Quantum Max Cut on a fan of 7 triangles, with weights

On 9 qubits, hᵢⱼ = (1 − SWAPᵢⱼ)/2 projects on a singlet. Bound the top eigenvalue λ of Σ w hᵢⱼ over the 15 edges:
w = 2 on 1–2, 1–9, 2–3, 3–4, 4–5, 4–9, 5–6, 5–9, 6–7, 7–8, 8–9
w = 1 on 2–9, 3–9, 6–9, 7–9

Bounds are rounded outwards (lower ones down, upper ones up). Percentages come from the printed bounds, and the share of λ that the matching achieves is rounded down.

Any state's score bounds λ from below. A maximum cut, {1,3,5,7,9} | {2,4,6,8}, misses 1–9, 3–9, 5–9, 7–9, and scores 20/2 as a product state. Singlets on the matching 1–9, 3–4, 5–6, 7–8 leave 1/4 on the other edges, and score 8 + 18/4 = 12.5.

From above, a star of d edges has Σh ≤ (d+1)/2, so the positive parts of 2⟨h⟩ − 1 form a fractional matching. Its dual, yᵢ + yⱼ ≥ w with y = 1 on every vertex, gives λ ≤ (26 + 9)/2 = 17.5.

Squares of Hermitian operators are nonnegative, and expand by h² = h and {hᵢⱼ, hᵢₖ} = (hᵢⱼ + hᵢₖ − hⱼₖ)/2. Images are under (1 8)(2 7)(3 6)(4 5).
  (3 − 2(h₁₂ + h₂₃))² = 9 − 6(h₁₂ + h₂₃) − 2h₁₃, weight 17, 2 images
  (5 − 3(h₂₃ + h₃₄) − h₃₉)² = 25 − 15(h₂₃ + h₃₄) − 6h₃₉ − 4.5h₂₄ − 1.5(h₂₉ + h₄₉), weight 6, 2 images
  (5 − 3(h₃₄ + h₄₅) − 2h₄₉)² = 25 − 13.5(h₃₄ + h₄₅) − 10h₄₉ − 4.5h₃₅ − 3(h₃₉ + h₅₉), weight 4, 2 images
  (3 − 2(h₁₉ + h₈₉))² = 9 − 6(h₁₉ + h₈₉) − 2h₁₈, weight 17
  (3 − 2(h₁₂ + h₁₉ + h₂₉))² = 9 − 6(h₁₂ + h₁₉ + h₂₉), weight 15, 2 images
  (3 − 2(h₃₄ + h₃₉ + h₄₉))² = 9 − 6(h₃₄ + h₃₉ + h₄₉), weight 8, 2 images
  (3 − 2(h₄₅ + h₄₉ + h₅₉))² = 9 − 6(h₄₅ + h₄₉ + h₅₉), weight 14
The weighted sum is ≥ 0, with constant 2×17×9 + 2×6×25 + 2×4×25 + 17×9 + 2×15×9 + 2×8×9 + 14×9 = 1499. Dropping non-edges, each coefficient of −h should reach 96w:
  1–2, 7–8: 17×6 + 15×6 = 192
  1–9, 8–9: 17×6 + 15×6 = 192
  2–3, 6–7: 17×6 + 6×15 = 192
  2–9, 7–9: 6×1.5 + 15×6 = 99
  3–4, 5–6: 6×15 + 4×13.5 + 8×6 = 192
  3–9, 6–9: 6×6 + 4×3 + 8×6 = 96
  4–5: 2×4×13.5 + 14×6 = 192
  4–9, 5–9: 6×1.5 + 4×10 + 4×3 + 8×6 + 14×6 = 193
So λ ≤ 1499/96 < 15.6146.

Diagonalization certifies 14.29392 ≤ λ ≤ 14.29393. Measured from the lower end, the stars are 22% off and these squares 9.2%. At level k of a hierarchy, a semidefinite program finds the best sum of squares of degree-k polynomials in Paulis or swaps:
  Pauli level 1 (20 moments): λ ≤ 18.9674, 33% off
  swap level 1 (218 moments): λ ≤ 14.6458, 2.5% off
  Pauli level 2 (218 moments, 0.1 s): λ ≤ 14.4085, 0.80% off
  swap level 1 plus products of two edges (601 moments, 0.9 s): λ ≤ 14.29393, <0.001% off

Uncertified ⟨h⟩ at swap level 1 (in brackets, the top eigenstate), for one edge of each symmetry class: 0.70 (0.64) on 1–2, 0.66 (0.64) on 1–9, 0.71 (0.78) on 2–3, 0.12 (0.13) on 2–9, 0.67 (0.52) on 3–4, 0.33 (0.41) on 3–9, 0.71 (0.80) on 4–5, 0.34 (0.31) on 4–9. The relaxation puts 12.108 on the 36 pairs within {1…9}, where a total spin ≥ 1/2 allows (9 − 1)(9 + 3)/8 = 12. That constraint alone gives 14.6281, closing 5% of the gap.

Total spin 9/2 scores 0. For each lower total spin S, the top eigenvalue, and its bound from swap level 1 with ⟨hS²⟩ = S(S+1)⟨h⟩ imposed:
  S = 7/2, irrep [8,1], dimension 9 − 1 = 8: x/2 ≈ 6.886, where x² − 19x + 72 = 0; bound 6.887
  S = 5/2, irrep [7,2], dimension 36 − 9 = 27: 10.040; bound 10.270
  S = 3/2, irrep [6,3], dimension 84 − 36 = 48: 12.864; bound 13.182
  S = 1/2, irrep [5,4], dimension 126 − 84 = 42: 14.294; bound 14.569
Only S = 1/2 has a bound reaching λ.

By the printed squares alone, the matching achieves 12.5/15.6146 ≥ 80.0% of λ.